O(3) quantum rotors on the stacked triangular lattice

Each site of the infinite stacked triangular lattice (triangular layers directly above one another) has a unit vector n with 3 components, whose squared angular momentum L² has levels l(l + 1). A site has 6 in-plane bonds and 2 interlayer bonds.
H = ½ Σ L_i² − Σ_in-plane n_i·n_j − ¼ Σ_interlayer n_i·n_j.
Bound the ground-state energy per site, e.

Bounds are rounded outwards (lower ones down, upper ones up). Gaps come from the printed bounds.

Write the coupling as −(13/4)n·γn, where the matrix γ has 2/13 on in-plane bonds and 1/26 on interlayer bonds. Then −1 ≤ γ ≤ 1, and dropping L² gives e ≥ −13/4. Next give each bond the share |γ_ij| of its ends' kinetic energy. Its ground state is rotation invariant, and there it is |γ_ij| times the pendulum L² − (13/2) cos θ, with cos θ = n_i·n_j, which is tridiagonal on the zonal harmonics C_l, since cos θ C_l = ((l + 1)C_(l+1) + l C_(l−1))/(2l + 1). Its off-diagonal entries are negative, so putting any positive numbers in place of the C_l bounds it by the least ratio of a row's value to its C_l. Successive ratios C_l/C_(l−1) = 0.526, 0.3, 0.188, 0.146, 1, 1, … give at least −3.42. The shares add up to ½ per site, so e ≥ −1.710.

Completing a square gives L_i² ≥ div F_i − F_i² for any tangent field F_i. For a matrix B = b(γ), let F_i be the part of (Bn)_i tangent to the sphere, and s = n_i·(Bn)_i. Then L_i² ≥ 2(B_ii − s) + s² − (Bn)_i², and s² − 2s ≥ −1. What is left of H is a quadratic form in unit vectors, which its extreme eigenvalue bounds, so
e ≥ tr b − 1/2 − ½ max(b² + (13/2)γ),
with the trace taken per site and the maximum over −1 ≤ γ ≤ 1. Closed walks, with steps u = 2/13 and v = 1/26, give tr γ² = 6u² + 2v² = 49/338, tr γ³ = 12u³ = 96/2197, tr γ⁴ = 90u⁴ + 72u²v² + 6v⁴ ≈ 0.0530, tr γ⁵ = 360u⁵ + 240u³v² ≈ 0.0323 and tr γ⁶ = 2040u⁶ + 2700u⁴v² + 540u²v⁴ + 20v⁶ ≈ 0.0293, while tr γ = 0.
b = 2.11 − 1.54γ has tr b = 2.11 and b² + (13/2)γ = 4.4521 + 0.0012γ + 2.3716γ² ≤ 6.825, so e ≥ −1.803.
b = 2.54 − 1.46γ − 0.92γ² has tr b ≈ 2.40663 and b² + (13/2)γ = 6.4516 − 0.9168γ − 2.542γ² + 2.6864γ³ + 0.8464γ⁴ ≤ 6.526, so e ≥ −1.357.
b = 2.55 − 1.32γ − 0.69γ² − 0.42γ³ has tr b ≈ 2.43162 and b² + (13/2)γ = 6.5025 − 0.232γ − 1.7766γ² − 0.3204γ³ + 1.5849γ⁴ + 0.5796γ⁵ + 0.1764γ⁶ ≤ 6.515, so e ≥ −1.326.
The spherical model's b = √(6.5 − (13/2)γ) has tr b ≥ 2.4833 by Gauss quadrature, so e ≥ −1.267, which is the spin-wave energy less 1/2.

From above, independent rotors with |ψ|² = exp(κ cos θ) have ⟨cos θ⟩ = m(κ) = coth κ − 1/κ and energy ¼κm − (13/4)m². At κ = 4.5, m = 0.77802 and e ≤ −1.092. If |ψ|² is the distribution of the directions of correlated Gaussian vectors, the bound is only −0.744.

The table collects the lower bounds, by the degree of b. Gaps to −1.092 are relative to the best trial state's |e|, 1.092.
method | e ≥ | gap | seconds
single bonds | −1.710 | 57% | –
degree 1 | −1.803 | 65% | 0.003
degree 2 | −1.357 | 24% | 0.004
degree 3 | −1.326 | 21% | 0.004
degree 5 | −1.282 | 17% | 0.01
degree 8 | −1.270 | 16% | 0.05
square root | −1.267 | 16% | 0.09
So −1.267 ≤ e ≤ −1.092. Second-order perturbation theory gives −(3 × 1 + 1/16)/6 ≈ −0.510, above a trial state. Spin waves give −13/4 + 2.483 ≈ −0.77, above a trial state.

With N components, the coupling scaled as N(N − 1), and the better lower bound's gap relative to the size of the upper bound:
N | factor | e ≥ (bonds) | e ≥ (square root) | e ≤ | state | gap
2 | 1/3 | −0.598 | −0.492 | −0.407 | product | 21%
5 | 10/3 | −5.50 | −3.77 | −3.32 | product | 14%
9 | 12 | −19.35 | −12.59 | −11.29 | product | 12%
16 | 40 | −63.70 | −40.33 | −36.73 | Gaussian | 9.8%
32 | 496/3 | −261.17 | −162.52 | −155.14 | Gaussian | 4.8%